Ground-state bootstrap of a triangle of double wells

On the whole of ℝ³, with ħ = 1, H = ½(p_x² + p_y² + p_z²) + V and
  V = −(x² + y² + z²) + 0.5(x⁴ + y⁴ + z⁴) + 3(y² − z²)² − 0.5(xy + xz).
Bound the ground energy E₀ on both sides.

Bounds, including derived ones, are rounded outwards (lower ones down, upper ones up). Widths, growth factors and percentages come from the printed numbers.

Expanded, V = 0.5x⁴ + 3.5y⁴ − 6y²z² + 3.5z⁴ − x² − 0.5xy − 0.5xz − y² − z². The ground state is invariant under (x, y, z) → (−x, −y, −z) and (y, z) → (z, y). The partial derivatives of V are
  V_x = 2x³ − 2x − 0.5y − 0.5z
  V_y = 14y³ − 12yz² − 0.5x − 2y
  V_z = −12y²z + 14z³ − 0.5x − 2z
Stationarity, ⟨[H, O]⟩ = 0, gives
  O = xp_x: ⟨p_x²⟩ = 2⟨x⁴⟩ − 2⟨x²⟩ − 0.5⟨xy⟩ − 0.5⟨xz⟩
  O = yp_y: ⟨p_y²⟩ = 14⟨y⁴⟩ − 12⟨y²z²⟩ − 0.5⟨xy⟩ − 2⟨y²⟩
  O = xp_y − yp_x: −2⟨x³y⟩ + 14⟨xy³⟩ − 12⟨xyz²⟩ − 0.5⟨x²⟩ + 0.5⟨y²⟩ + 0.5⟨yz⟩ = 0
  O = xp_z − zp_x: −2⟨x³z⟩ − 12⟨xy²z⟩ + 14⟨xz³⟩ − 0.5⟨x²⟩ + 0.5⟨yz⟩ + 0.5⟨z²⟩ = 0
So E₀ = ⟨ε⟩, with ε = 1.5x⁴ + 10.5y⁴ − 18y²z² + 10.5z⁴ − 2x² − xy − xz − 2y² − 2z².

Every state has ⟨O†O⟩ ≥ 0, and the ground state also has ⟨O†[H, O]⟩ ≥ 0, as O cannot lower its energy. For O = ∂_x + W, with a polynomial W, these are ⟨P⟩ ≥ 0 and ⟨N⟩ ≥ 0, where
  P = xV_x + W² − W_x, N = ½V_xx − 2WV_x + 0.5|∇W|², and likewise in the other variables.

From below:
  O = ∂_x + 0.8x − 0.4y − 0.4z: P₁ = 2x⁴ − 1.36x² − 1.14xy − 1.14xz + 0.16y² + 0.32yz + 0.16z² − 0.8
  O = ∂_y − 0.4x + 0.7y − 0.1z: P₂ = 14y⁴ − 12y²z² + 0.16x² − 1.06xy + 0.08xz − 1.51y² − 0.14yz + 0.01z² − 0.7
  O = ∂_z − 0.4x − 0.1y + 0.7z: P₃ = −12y²z² + 14z⁴ + 0.16x² + 0.08xy − 1.06xz + 0.01y² − 0.14yz − 1.51z² − 0.7
  ε − 0.5P₁ − 0.5P₂ − 0.5P₃ = 0.5x⁴ + 3.5y⁴ − 6y²z² + 3.5z⁴ − 1.48x² + 0.06xy + 0.06xz − 1.33y² − 0.02yz − 1.33z² + 1.1
This equals −2.1 + Σ vᵀGv, where the positive pivots of G's Gaussian elimination show that it is a sum of squares:
  v = (z², y², x², 1), G = [3.5, −3, 0, −0.69; −3, 3.5, 0, −0.69; 0, 0, 0.5, −0.77; −0.69, −0.69, −0.77, 3.2], pivots ≈ 3.5, 0.93, 0.50, 0.11
  v = (z, y, x), G = [0.05, −0.01, 0.03; −0.01, 0.05, 0.03; 0.03, 0.03, 0.06], pivots ≈ 0.050, 0.048, 0.015
Hence E₀ ≥ −2.1.

From above:
  O = ∂_x + 1.8x − 0.2y − 0.2z: N₄ = −7.2x⁴ + 0.8x³y + 0.8x³z + 10.2x² + xy + xz − 0.2y² − 0.4yz − 0.2z² + 0.66
  O = ∂_y − 0.2x + 7.3y: N₅ = 5.6xy³ − 4.8xyz² − 204.4y⁴ + 175.2y²z² − 0.2x² + 6.5xy + 50.2y² − 6z² + 25.665
  O = ∂_z − 0.2x + 7.3z: N₆ = −4.8xy²z + 5.6xz³ + 175.2y²z² − 204.4z⁴ − 0.2x² + 6.5xz − 6y² + 50.2z² + 25.665
  −ε − 0.3N₄ − 0.06N₅ − 0.06N₆ = 0.66x⁴ − 0.24x³y − 0.24x³z − 0.336xy³ + 0.288xy²z + 0.288xyz² − 0.336xz³ + 1.764y⁴ − 3.024y²z² + 1.764z⁴ − 1.036x² + 0.31xy + 0.31xz − 0.592y² + 0.12yz − 0.592z² − 3.2778
This equals −4.7 + vᵀGv:
  v = (z², yz, y², xz, xy, x², 1), G = [1.764, 0, −1.52, −0.168, 0.136, −0.034, −0.296; 0, 0.016, 0, 0.008, 0.0084, −0.037, 0.06; −1.52, 0, 1.764, 0.1356, −0.168, −0.034, −0.296; −0.168, 0.008, 0.1356, 0.068, 0.037, −0.12, 0.155; 0.136, 0.0084, −0.168, 0.037, 0.068, −0.12, 0.155; −0.034, −0.037, −0.034, −0.12, −0.12, 0.66, −0.518; −0.296, 0.06, −0.296, 0.155, 0.155, −0.518, 1.4222], pivots ≈ 1.8, 0.016, 0.45, 0.048, 0.0056, 0.32, 0.10
Hence E₀ ≤ 4.7.

Give weight 1 to x, y and z and weight 2 to each momentum. Both conditions, for all O up to a total weight, and stationarity, for products of two such O, form a semidefinite program in the moments. Its least and greatest ⟨H⟩ bound E₀, and its duals are checked exactly. The width between the bounds is relative to the zero-point energy, E₀ − min V ≈ 3.96.

constraints | free moments | lower | upper | width | seconds
⟨V⟩ with position moments only | 13 | −2.6831 | none | — | 0.03
weight 2, without ⟨O†[H, O]⟩ ≥ 0 | 12 | −1.67 | none | — | 0.04
weight 2 (13 operators) | 12 | −1.67 | 4.14 | 1.5 | 0.05
weight 3 (32 operators) | 32 | 1.208 | 2.04 | 0.21 | 0.1
weight 4 (71 operators) | 65 | 1.2719 | 1.38 | 0.027 | 1
weight 5 (140 operators) | 129 | 1.275126 | 1.27622 | 2.8×10⁻⁴ | 8
weight 6 (259 operators) | 225 | 1.2752166 | 1.275234 | 4.4×10⁻⁶ | 85

Trial states give E₀ ≤ 1.370 (Hartree product) and E₀ ≤ 1.2752198 (24 oscillator states a variable). The bootstrap's upper bound passes the first at weight 5.

With constraints left out at weight 4, each bound's distance from the opposite end of the best interval, [1.2752166, 1.2752198], grows by the factor in brackets:

restriction | lower | upper
no product of two momenta | 1.260 (×4.6) | 1.44 (×1.6)
no O above weight 2 mixes variables | 1.199 (×23) | 2.06 (×7.5)
no O above weight 2 mixes three variables | 1.2717 (×1.1) | 1.39 (×1.1)
⟨O†O⟩ only to weight 3 | 1.216 (×18) | 1.87 (×5.7)
no O of weight 4 acts on y or z | 1.226 (×15) | 1.94 (×6.3)

The same constraints bound other means. The further columns are uncertified.

mean of | certified at weight 4 | a loose optimum at weight 2, without ⟨O†[H, O]⟩ ≥ 0 | Hartree product state
x² | [0.610, 0.684] | 1.447 | 0.60
y² | [0.285, 0.316] | 1.30 | 0.26
xy | [0.061, 0.112] | 0.90 | 0 within 10⁻⁴
yz | [0.009, 0.038] | 0.66 | 0 within 10⁻⁴
x⁴ | [0.89, 1.04] | 2.093 | 0.85
p_x² | [0.497, 0.595] | 0.40 | 0.49

The loose optimum has ⟨x⁴⟩/⟨x²⟩² = 1.00, as if |x| took a single value, while the true ratio is in [1.90, 2.80]. A Gaussian with variances 0.5, 0.23 and 0.23 gives E₀ ≤ 1.546, above the best upper bound by 6.8% of the zero-point energy. The harmonic approximation min V + ½Σω, with min V ≈ −2.683 and ω ≈ 2.30, 2.67, 8.16, gives 3.882, which is provably too high.